17 particles with the Coulomb repulsion 1/r in a periodic 2D cell

17 identical classical particles lie in a periodic cell of area 17, which is a 1 : 2 rectangle. They and their images interact by v(r) = 1/r, in a uniform neutralizing background. Enclose e₀, the least value of the energy per particle e.

Bounds, including those on the frustration, are rounded outwards (lower ones down, upper ones up). Gaps come from the printed bounds.

The edges are 2.915, 5.831, and the wave exp(2πik·x) with indices (n₁ n₂) has k² = q/34, where q = 4n₁² + n₂². Take Ewald's split v = s + w with s = erfc(√π r)/r, and let a hat denote the Fourier transform. Then e = b + ½ Σ s(r) + ½ Σ m ŵ(k). The first sum is over a particle's partners and images, averaged over particles, and the second over k ≠ 0, with m = |Σ exp(2πik·x)|²/289. The constant is b = [−ŝ(0) − w(0)]/2 = −2. Both sums are nonnegative, and a particle's own images give 9.30×10⁻¹⁴, so e₀ ≥ −2.0000.

A Bravais lattice fits if its reciprocal basis has integer indices with determinant ±17. The best found are:
basis | q | first three r (partners) | ½ Σ s | ½ Σ m ŵ | e, at most
(3 1) (1 6) | 37, 40 | 1.043 (2), 1.085 (2), 1.098 (2) | 0.0199863853 | 0.0199863853 | −1.960027229
(1 5) (3 −2) | 29, 40 | 0.924 (2), 1.085 (2), 1.383 (2) | 0.02891 | 0.02891 | −1.9421
(2 −3) (3 4) | 25, 52 | 0.857 (2), 1.237 (2), 1.249 (2) | 0.03985 | 0.03985 | −1.9203
(1 4) (3 −5) | 20, 61 | 0.767 (2), 1.339 (2), 1.383 (2) | 0.0722 | 0.0722 | −1.855
None of 304 numerical descents beats the first.

Following Delsarte and Yudin, move a function g(x) = Σ g_k cos(2πk·x)/17 from the first sum to the second. Both stay nonnegative if g lies below s summed over images and g_k ≥ −ŵ(k), and the bound rises by [g₀ − g(0)]/2. Linear programs find g, and Taylor bounds on boxes prove the inequality. Gaps are relative to the 0.0400 between b and the upper bound. Unused waves have g_k = 0, so their ½ Σ m ŵ is dropped, which is listed for the best trial on the same scale. The relaxed (dual) optimum can give an unused wave an impossible m ≤ −0.002, and the first with k² < 5.5 is named.
q up to | waves | lower bound | gap | dropped | violated | seconds
9 | 16 | −1.9940 | 85% | 50% | m(1 3) = −0.65 | 0.2
20 | 36 | −1.9832 | 58% | 50% | m(0 5) = −0.39 | 0.2
37 | 58 | −1.9783 | 46% | 29% | m(0 7) = −0.17 | 0.3
73 | 120 | −1.960211 | 0.46% | under 0.1% | m(2 8) = −0.091 | 0.6 (second of two passes)
113 | 178 | −1.96003027 | 0.0076% | under 0.1% | – | 1.4 (second of two passes)
169 | 270 | −1.960027280 | 0.00013% | under 0.1% | – | 0.8 (second of two passes)
So −1.960027280 ≤ e₀ ≤ −1.960027229. The smallest gaps also reflect the solver's tolerance, which tightens from row to row.

Some waves of the best certificate, with m averaged over those related by symmetry (uncertified; 0 means zero within the solvers' tolerance):
indices | number | q | k | ŵ | ŵ + g_k | m, relaxed | m, trial
(0 1) | 2 | 1 | 0.171 | 3.89 | 3.92 | 0 | 0
(0 2) | 2 | 4 | 0.343 | 1.14 | 1.14 | 0 | 0
(1 0) | 2 | 4 | 0.343 | 1.14 | 1.14 | 0 | 0
(1 4) | 4 | 20 | 0.767 | 0.0711 | 0.0422 | 0 | 0
(2 2) | 4 | 20 | 0.767 | 0.0711 | 0.0483 | 0 | 0
(0 5) | 2 | 25 | 0.857 | 0.0369 | 0.0137 | 0 | 0
(2 3) | 4 | 25 | 0.857 | 0.0369 | 0.0148 | 0 | 0
(1 5) | 4 | 29 | 0.924 | 0.0223 | 0.0030 | 0 | 0
(2 4) | 4 | 32 | 0.970 | 0.0155 | 9.3×10⁻⁷ | 0 | 0
(0 6) | 2 | 36 | 1.029 | 0.00962 | 4.4×10⁻⁷ | 0 | 0
(3 0) | 2 | 36 | 1.029 | 0.00962 | 9.1×10⁻⁷ | 0 | 0
(3 1) | 4 | 37 | 1.043 | 0.00856 | 0 | 0.50 | 0.50
(1 6) | 4 | 40 | 1.085 | 0.00604 | 0 | 0.50 | 0.50
(3 2) | 4 | 40 | 1.085 | 0.00604 | 3.6×10⁻⁷ | 0 | 0
(2 5) | 4 | 41 | 1.098 | 0.00538 | 0 | 0.50 | 0.50
(3 3) | 4 | 45 | 1.150 | 0.00342 | 3.0×10⁻⁷ | 0 | 0
(0 7) | 2 | 49 | 1.200 | 0.00218 | 0.00095 | 0 | 0
(2 6) | 4 | 52 | 1.237 | 0.00157 | 0.0018 | 0 | 0
(3 4) | 4 | 52 | 1.237 | 0.00157 | 0.00046 | 0 | 0
(1 7) | 4 | 53 | 1.249 | 0.00140 | 0.0010 | 0 | 0

The infinite triangular crystal has e = −1.960515789. This cell provably frustrates it, by between 0.000488 and 0.000489 per particle.